Bottom of the lowest band, from local energies, in a centred rectangular lattice with plane group c2mm

A particle in the infinite continuum has H = −∇² + V, where

V = 3 C₁ + 1.5 C₂
C₁ = cos x cos y
C₂ = cos 2y

The coordinates are the phases bᵢ·r of the conventional cell's reciprocal basis, so ∇² = ∂x² + 1.5∂y², with energies in units of ħ²b₁²/2m. Reciprocal vectors G = (h, j) have integer entries with h + j even, and |G|² = h² + 1.5j². Bound the least energy E₀, which is measured from V's mean.

Bounds are rounded outwards (lower ones down, upper ones up). Percentages come from the printed numbers.

Term by term V ≥ −(3×1 + 1.5×1) = −4.5, and subdividing the cell proves V ≥ v = −2.26. To improve on E₀ ≥ −2.26, write H = (∇ + ∇S)†·(∇ + ∇S) + ε, with S real and periodic. Here ε = V + ∇²S − |∇S|² is the local energy of exp(−S). The first term is nonnegative and annihilates exp(−S), so min ε ≤ E₀ ≤ max ε (Barta).

Build S from C₁ and C₂. Each symmetrized wave C below has −∇²C = tC, so its coefficient in ∇Cᵢ·∇Cⱼ is that in CᵢCⱼ times (tᵢ + tⱼ − t)/2.

wave | t | size at most
C₁ | 2.5 | 1
C₂ | 6 | 1
C₃ = cos 2x | 4 | 1
C₄ = cos 2x cos 2y | 10 | 1
C₅ = cos x cos 3y | 14.5 | 1
C₆ = cos 4y | 24 | 1

C₁² = 1/4 + (1/4) C₃ + (1/4) C₂ + (1/4) C₄, so |∇C₁|² = 5/8 + (1/8) C₃ − (1/8) C₂ − (5/8) C₄
C₁C₂ = (1/2) C₁ + (1/2) C₅, so ∇C₁·∇C₂ = (3/2) C₁ − (3/2) C₅
C₂² = 1/2 + (1/2) C₆, so |∇C₂|² = 3 − 3 C₆

For S = s₁C₁ + s₂C₂, ε has mean −0.625 s₁² − 3 s₂², and its terms include C₁ times 3 − 2.5 s₁ − 3 s₁s₂ and C₂ times 1.5 − 6 s₂ + 0.125 s₁².

The coefficients 1.2 and 0.25 would make ∇²S cancel V. Tuned for a term-by-term estimate, S = 0.86 C₁ + 0.26 C₂ gives
ε = −0.66505 + 0.1792 C₁ + 0.03245 C₂ − 0.09245 C₃ + 0.46225 C₄ + 0.6708 C₅ + 0.2028 C₆.
The waves add up to at most 1.6400 in size, so E₀ ≥ −2.306, which is no better than v.

Tuned for the true minimum, S = 0.65 C₁ + 0.19 C₂ gives
ε = −0.3723625 + 1.0045 C₁ + 0.4128125 C₂ − 0.0528125 C₃ + 0.2640625 C₄ + 0.3705 C₅ + 0.1083 C₆.
At (0, π), ε ≈ −1.015, and subdivision proves −1.018 ≤ ε ≤ 1.74 everywhere.

Since min ε is concave in S, it can be maximized numerically, and then proved by subdivision. The listed waves join S in order of their terms' sizes in the last ε above. The shortfall is measured from the upper end of −0.6852178 ≤ E₀ ≤ −0.6852177, which Ritz's method and a Schur complement give in 492 fully symmetric functions (the ground state is positive, so it has that symmetry).

waves in S | rounded coefficients of C₁, C₂ | E₀ ≥ | relative shortfall | time
C₁ and C₂ | 0.66, 0.19 | −1.009 | 47% | 11 ms
+ C₄, C₅ | 0.76, 0.17 | −0.933 | 36% | 30 ms
+ C₃, C₆ | 0.80, 0.22 | −0.769 | 12% | 40 ms
+ 6 more from the previous row's ε | 0.86, 0.24 | −0.706 | 3.0% | 93 ms
+ 12 more from the previous row's ε | 0.88, 0.24 | −0.6865 | 0.19% | 0.5 s
+ 24 more from the previous row's ε | 0.89, 0.25 | −0.685258 | 0.0059% | 3.0 s

The dual of the first row minimizes the energy over densities subject only to the uncertainty relation ⟨−∇²⟩ ≥ (25/16) ⟨C₁⟩²/⟨5/8 + (1/8) C₃ − (1/8) C₂ − (5/8) C₄⟩ and those for other mixtures of C₁ and C₂. These means are uncertified:

mean of | relaxed density | ground state
C₁ | −0.43 | −0.33
C₂ | −0.076 | −0.067
−∇² | 0.40 | 0.41

Second-order perturbation theory gives −3²×(1/4)/2.5 − 1.5²×(1/2)/6 ≈ −1.088, which is provably too low, by about 59% of |E₀|.